Casimir bounds for spins 3/2 on an edge-capped tetrahedron

All 5 sites have spin s = 3/2. H = Σ J Sᵢ·Sⱼ over 8 bonds:
J = 2 on 1–3, 1–4, 2–3, 2–4, 3–4
J = 1 on 1–2, 1–5, 2–5
Bound E₀, the lowest of its 1024 energies, by splitting H into solvable pieces.

Bounds are rounded outwards (lower ones down, upper ones up). Gaps, the slack and its shares come from the printed numbers.

If H is a sum of pieces, E₀ is at least the sum of their lowest eigenvalues. S(A) sums the spins on the sites A, so S(A)² = Σ s(s+1) + 2Σ Sᵢ·Sⱼ. Two such spins of sizes a and b, coupled to c (written a ⊗ b → c), have S(A)·S(B) = [c(c+1) − a(a+1) − b(b+1)]/2. Images are under the 4 symmetries generated by (3 4) and (1 2).

Minimizing each bond, E₀ ≥ −3×(3/2)×(3/2 + 1) − 5×2×(3/2)×(3/2 + 1) = −48.75. That would need S₁·S(2,3,4,5) = −4×3.75 = −15, below its minimum −10.5.

A star is a site with some of its neighbours. A linear program shares the couplings among stars:
  0.5 S₁·S(2,3,4,5) ≥ −0.5×(3/2)×(6 + 1) = −5.25; likewise S₂·S(1,3,4,5)
  0.5 S₁·S(3,4,5) ≥ −0.5×(3/2)×(9/2 + 1) = −4.125; likewise S₂·S(3,4,5)
  S₃·S(1,2,4) ≥ −(3/2)×(9/2 + 1) = −8.25; likewise S₄·S(1,2,3)
Pairs in several pieces get their full J: 2×0.5 = 1 on 1–2, 1–5; 1 + 2×0.5 = 2 on 1–3; 2×1 = 2 on 3–4 (and pairs equivalent by symmetry). So E₀ ≥ −2×5.25 − 2×4.125 − 2×8.25 = −35.25. No weights do better: ⟨Sᵢ·Sⱼ⟩ = −2.25 on 1–2; −2.625 on 1–3, 1–4, 2–3, 2–4; −3 on 1–5, 2–5, 3–4 obeys all such inequalities at this energy. But it makes S(1,2,3,4)² = 15 + 2×(−2.25 − 4×2.625 − 3) = −16.5, below its minimum 0.

Adding triangles and tetrahedra:
  S(1,2,3,4)² ≥ 0
  S₅·S(1,2) ≥ −(3/2)×(3 + 1) = −6
  −S₁·S₂ ≥ −(3/2)×(3/2) = −2.25
Pairs in several pieces get their full J: 2 − 1 = 1 on 1–2. Subtract the squares' s(s+1) terms, 4×3.75 = 15. So E₀ ≥ −6 − 2.25 − 15 = −23.25. Bicliques such as S(1,2)·S(3,4,5) gain nothing.

S(A)², S(B)² and S(A)·S(B) commute, so mixed pieces are solvable too, bonded or not:
  (2/3) S₁·S(2,3,4,5) + (1/6) S(2,3,4,5)² is least at 3/2 ⊗ 3 → 3/2: (2/3)×(−6) + (1/6)×12 = −2 [2 images]
  S(1,2)·S(3,4) − (1/6) S(1,2)² + (2/3) S(3,4)² is least at 3 ⊗ 3 → 0: (−12) − (1/6)×12 + (2/3)×12 = −6
  −(2/3) S₃·S₅ ≥ −(2/3)×(3/2)×(3/2) = −3/2; likewise S₄·S₅
Pairs in several pieces get their full J: 2×2/3 − 1/3 = 1 on 1–2; 1 + 2/3 + 1/3 = 2 on 1–3; 2/3 + 1/3 = 1 on 1–5; 4/3 + 2×1/3 = 2 on 3–4; 2×1/3 − 2/3 = 0 on 3–5 (and pairs equivalent by symmetry). Subtract the squares' s(s+1) terms, (7/3)×(15/4) = 35/4. So E₀ ≥ −2×2 − 6 − 2×3/2 − 35/4 = −87/4.

Any state's mean energy bounds E₀ from above. A collinear state with 3, 4, 5 down frustrates 1–2, 3–4 and gives −4×4.5 − 2×2.25 + 2.25 + 4.5 = −15.75. In a coupled state Sᵢ acts as gᵢS(A) (projection theorem), with g = 1 at first. Joining A to B adds the energy K times the product S(A)·S(B), where K = Σ J gᵢgⱼ over the bonds between them:
  Align S(1,2) to 3: g = 1/2, inner bonds 1×2.25 = 2.25.
  Align S(3,4,5) to 9/2: g = 1/3, inner bonds 2×2.25 = 4.5.
  S(1,2) with S(3,4,5), 3 ⊗ 9/2 → 3/2: product (3.75 − 12 − 24.75)/2 = −16.5, K = 4×2×(1/3)×(1/2) + 2×1×(1/3)×(1/2) = 5/3, energy −27.5.
So E₀ ≤ 2.25 + 4.5 − 27.5 = −20.75, with S = 3/2.

method | certified E₀ | relative gap to −20.950
8 bonds | ≥ −48.750 | 133%
+ 31 stars | ≥ −35.250 | 68%
+ 6 triangles and tetrahedra | ≥ −23.250 | 11%
+ 6 bicliques | ≥ −23.250 | 11%
5 pieces as above | ≥ −21.750 | 3.8%
SDP, ⟨O†O⟩ ≥ 0 for O linear in the spins (5 moments, <0.1 s) | ≥ −26.251 | 25%
SDP, O quadratic (27 moments, <0.1 s) | ≥ −21.094 | 0.69%
collinear | ≤ −15.750 | 25%
coupled | ≤ −20.750 | 0.95%
diagonalization (blocks ≤ 36, <0.1 s) | −20.951 to −20.950 | 0

Uncertified ⟨Sᵢ·Sⱼ⟩, averaged over images, in the ground state (coupled state in brackets): 2.25 (2.25) on 1–2, −2.84 (−2.75) on 1–3, −2.50 (−2.75) on 1–5, 2.25 (2.25) on 3–4. The last split's slack, −20.95 + 21.75 = 0.8, divides among its pieces by how far their means in that state (from unrounded correlations) exceed their minima:
piece | mean | minimum | share with images
S(1,2)·S(3,4) − (1/6) S(1,2)² + (2/3) S(3,4)² | −5.35 | −6 | 81%
−(2/3) S₃·S₅ | −1.451 | −1.5 | 12%
(2/3) S₁·S(2,3,4,5) + (1/6) S(2,3,4,5)² | −1.975 | −2 | 6%
Rounding makes the shares total 99%.

Diagonalization finds S = 3/2 for the ground state. It puts other total spins, led by 1/2, above −20.562, so at least 0.388 higher.